Classical Heisenberg spins on the chain, with J₁, J₂ and J₅

The infinite chain has a site at every integer x, and R is the distance between two sites. Each site has a classical unit vector S in three dimensions, and H = Σ J Sᵢ·Sⱼ, counting each pair once, with couplings labelled by symmetry class.

class | R² | example | pairs per site
1 | 1 | 0 to 1 | 1
2 | 4 | 0 to 2 | 1
5 | 25 | −4 to 1 | 1

Bound the ground-state energy per site, E₀, for (J₁, J₂, J₅) = (20, 6, 1), (8, 2, −1), (5, 3, 3) and (5, 1, 1).

Decimal bounds are rounded outwards (lower ones down, upper ones up). Gaps come from the printed bounds.

The Luttinger–Tisza method relaxes |S| = 1 on every site to ⟨|S|²⟩ = 1 on average. The energy is then a quadratic form in Fourier modes, so E₀ ≥ min λ(k), where λ is Λ = ½ Σ J e^(ik·r), summed over the separations r. Here k·r = ux.
Λ = J₁ cos u + J₂ cos 2u + J₅ cos 5u

Symmetric points of the zone give:
k₁ = 0°: J₁ + J₂ + J₅
k₂ = 180°: J₂ − J₁ − J₅

For (20, 6, 1), in terms of each class's mean C = ⟨Sᵢ·Sⱼ⟩, the energy per site is E = 20C₁ + 6C₂ + C₅ ≥ −27. A squared sum of the spins a, b, c, … of a cluster is never negative, and averaging it over the cluster's symmetry images constrains these means. Brackets give the classes of its pairs. Elaborate squares can do better than simple ones, but are listed only where they match the best bound from λ.
On the straight row a at 0, b at 1, c at 2 [ab, bc in class 1; ac in 2], ⟨|a + 2b + c|²⟩ = 6 + 8C₁ + 2C₂, so L₁ = 3 + 4C₁ + C₂ ≥ 0.
On the straight row a at −1, b at 0, c at 1, d at 2 [ab, bc, cd in 1; ac, bd in 2; ad in a further class 3, with R² = 9], ⟨|a + 2b + 2c + d|²⟩ = 10 + 16C₁ + 8C₂ + 2C₃, so 5 + 8C₁ + 4C₂ + C₃ ≥ 0. On the straight row a at −2, b at −1, c at 0, d at 1, e at 2, f at 3 [ab, bc, cd, de, ef in 1; ac, bd, ce, df in 2; ad, be, cf in 3; ae, bf in a further class 4, with R² = 16; af in 5], ⟨|a + 2b + c − d − 2e − f|²⟩ = 12 + 14C₁ − 4C₂ − 2C₅ − 12C₃ − 8C₄, so 6 + 7C₁ − 2C₂ − C₅ − 6C₃ − 4C₄ ≥ 0. On the straight row a at −2, b at −1, c at 0, d at 1, e at 2, f at 3 [ab, bc, cd, de, ef in 1; ac, bd, ce, df in 2; ad, be, cf in 3; ae, bf in 4; af in 5], ⟨|4a + b − c − d + e + 4f|²⟩ = 36 + 14C₁ − 20C₂ + 32C₅ − 14C₃ + 16C₄, so 18 + 7C₁ − 10C₂ + 16C₅ − 7C₃ + 8C₄ ≥ 0. Adding these three with weights 19, 2 and 1 cancels C₃ and C₄ and leaves L₂ = 125 + 173C₁ + 62C₂ + 14C₅ ≥ 0. So E + 15 = (11/7)L₁ + (1/14)L₂ + (19/14)(1 + C₁) ≥ 0.
In floating point, λ = 27, −15 at the symmetric points. The least found is −15, at k₂.
Collinear spins at azimuth k·r on the site at r, with k = 180°, all at polar angle 90° (as whenever none is given), have C = (−1, 1, −1) and E = −15. So E₀ = −15. Relative to the size of the upper bound, the gaps were 80% (bonds) and 0 (squares). The lower bound used only ⟨|S|²⟩ = 1, so it holds for every mode. The uniform mode has eigenvalue 27, so at magnetization M, E ≥ −15 + 42M², and a field h ≥ 84, which adds −hM, saturates the spins.

For (8, 2, −1), E = 8C₁ + 2C₂ − C₅ ≥ −11. Better, E + 7 = 2L₁ + (1 − C₅) ≥ 0.
Here λ = 9, −5 at the symmetric points. Along k = q, with t = cos q, λ = −16t⁵ + 20t³ + 4t² + 3t − 2, which is least at t = −0.8270. The least found is −6.8681, at k = 145.8°. A grid of N steps along each reciprocal period misses at most B(2π/N)²/8, where B sums bounds on Λ's second derivatives in those phases. With B = 41, the grids N = 8, 64, 8192 (refined only where needed, in interval arithmetic) have the least λ = −6.3640, −6.8672, −6.86808, and so prove E₀ ≥ −9.6, −6.917, −6.8681.
Coplanar spins with k = 145.8° have C = (−0.82708, 0.36812, 0.98769) and E ≤ −6.8680. So −6.8681 ≤ E₀ ≤ −6.8680. The gaps were 60% (bonds), 1.9% (squares) and 0.0015% (Luttinger–Tisza, all from the grid and rounding).

For (5, 3, 3), E = 5C₁ + 3C₂ + 3C₅ ≥ −11.
On the sites of L₁, L₃ = ⟨|a + b + c|²⟩ = 3 + 4C₁ + 2C₂ ≥ 0. So E + 29/4 = (5/4)L₃ + (1/2)(1 + C₂) + 3(1 + C₅) ≥ 0.
Here λ = 11, −5 at the symmetric points. Along k = q, with t = cos q, λ = 48t⁵ − 60t³ + 6t² + 20t − 3, which is least at t = −0.3226. The least found is −6.9809, at k = 108.8°. With B = 92, the grids N = 8, 64, 8192 have the least λ = −5, −6.9314, −6.98089, and so prove E₀ ≥ −12.1, −7.043, −6.9809.
Coplanar spins with k = 108.8° have C = (−0.322266, −0.792290, −0.997564) and E ≤ −6.9808. So −6.9809 ≤ E₀ ≤ −6.9808. The gaps were 58% (bonds), 3.9% (squares) and 0.0014% (Luttinger–Tisza, all from the grid and rounding).

For (5, 1, 1), E = 5C₁ + C₂ + C₅ ≥ −7. Better, E + 5 = (1/62)L₂ + (137/62)(1 + C₁) + (24/31)(1 + C₅) ≥ 0.
Here λ = 7, −5 at the symmetric points. The least found is −5, at k₂.
Collinear spins with k = 180° have C = (−1, 1, −1) and E = −5. So E₀ = −5. The gaps were 40% (bonds) and 0 (squares).